Casimir bounds for spins 3/2 and 2 on a three-armed dendrimer

Sites 1, 2, 3, 4 have spin s = 2; sites 5…10 have spin s = 3/2. H = Σ J Sᵢ·Sⱼ over 9 bonds:
J = 1 on 1–2, 1–3, 1–4, 2–5, 2–6, 3–7, 3–8, 4–9, 4–10
Bound E₀, the lowest of its 2,560,000 energies, by splitting H into solvable pieces.

Bounds are rounded outwards (lower ones down, upper ones up). Gaps, the slack and its shares come from the printed numbers.

If H is a sum of pieces, E₀ is at least the sum of their lowest eigenvalues. S(A) sums the spins on the sites A, so S(A)² = Σ s(s+1) + 2Σ Sᵢ·Sⱼ. Two such spins of sizes a and b, coupled to c (written a ⊗ b → c), have S(A)·S(B) = [c(c+1) − a(a+1) − b(b+1)]/2. Images are under the 48 symmetries generated by (9 10), (7 8), (3 4)(7 9)(8 10), (5 6) and (2 3)(5 7)(6 8).

Minimizing each bond, E₀ ≥ −3×2×(2 + 1) − 6×(3/2)×(2 + 1) = −45. That would need S₁·S(2,3,4) = −3×6 = −18, below its minimum −14.

A star is a site with some of its neighbours. A linear program shares the couplings among stars:
  S₂·S(1,5,6) ≥ −2×(5 + 1) = −12; likewise S₃·S(1,7,8) and S₄·S(1,9,10)
So E₀ ≥ −3×12 = −36.

Any state's mean energy bounds E₀ from above. A collinear state with 2, 3, 4 down satisfies every bond and gives −3×4 − 6×3 = −30. In a coupled state Sᵢ acts as gᵢS(A) (projection theorem), with g = 1 at first. Joining A to B adds the energy K times the product S(A)·S(B), where K = Σ J gᵢgⱼ over the bonds between them:
  Align S(1,5,6) to 5: g = 3/10 for s = 3/2 and 2/5 for s = 2.
  Align S(7,8) to 3: g = 1/2.
  Align S(9,10) to 3: g = 1/2.
  S(1,5,6) with S₂, 5 ⊗ 2 → 3: product (12 − 30 − 6)/2 = −12, K = 1×(2/5) + 2×1×(3/10) = 1, energy −12; g scales by (30 − 12)/12 = 3/2 and −1/2.
  S(1,2,5,6) with S(7,8), 3 ⊗ 3 → 6: product (42 − 12 − 12)/2 = 9, K = 0, energy 0; g scales by 1/2 and 1/2.
  S(1,2,5,6,7,8) with S₃, 6 ⊗ 2 → 4: product (20 − 42 − 6)/2 = −14, K = 1×(3/10) + 2×1×(1/4) = 0.8, energy −11.2; g scales by (42 − 14)/20 = 7/5 and −2/5.
  S(1,2,3,5,6,7,8) with S(9,10), 4 ⊗ 3 → 7: product (56 − 20 − 12)/2 = 12, K = 0, energy 0; g scales by (20 + 12)/56 = 4/7 and 3/7.
  S(1,2,3,5…10) with S₄, 7 ⊗ 2 → 5: product (30 − 56 − 6)/2 = −16, K = 1×(6/25) + 2×1×(3/14) = 117/175, energy −1872/175.
So E₀ ≤ −12 − 11.2 − 1872/175 = −5932/175, with S = 5.

method | certified E₀ | relative gap to −35.139
9 bonds | ≥ −45.000 | 28%
+ 16 stars | ≥ −36.000 | 2.5%
+ mixtures of S(A)², S(B)², S(A)·S(B) (0.3 s) | ≥ −36.000 | 2.5%
SDP, ⟨O†O⟩ ≥ 0 for O linear in the spins (7 moments, <0.1 s) | ≥ −46.461 | 32%
SDP, O quadratic (86 moments, 0.1 s) | ≥ −35.224 | 0.24%
collinear | ≤ −30.000 | 15%
coupled | ≤ −33.897 | 3.5%
matrix-product state (80 multiplets kept, S = 5, 2 s) | ≤ −35.139 | 0

Uncertified ⟨Sᵢ·Sⱼ⟩, averaged over images, in the matrix-product state (coupled state in brackets): −4.29 (−4.28) on 1–2, −3.71 (−3.51) on 2–5. The last split's slack, −35.139 + 36 = 0.861, divides among its pieces by how far their means in that state (from unrounded correlations) exceed their minima:
piece | mean | minimum | share with images
S₂·S(1,5,6) | −11.713 | −12 | 100%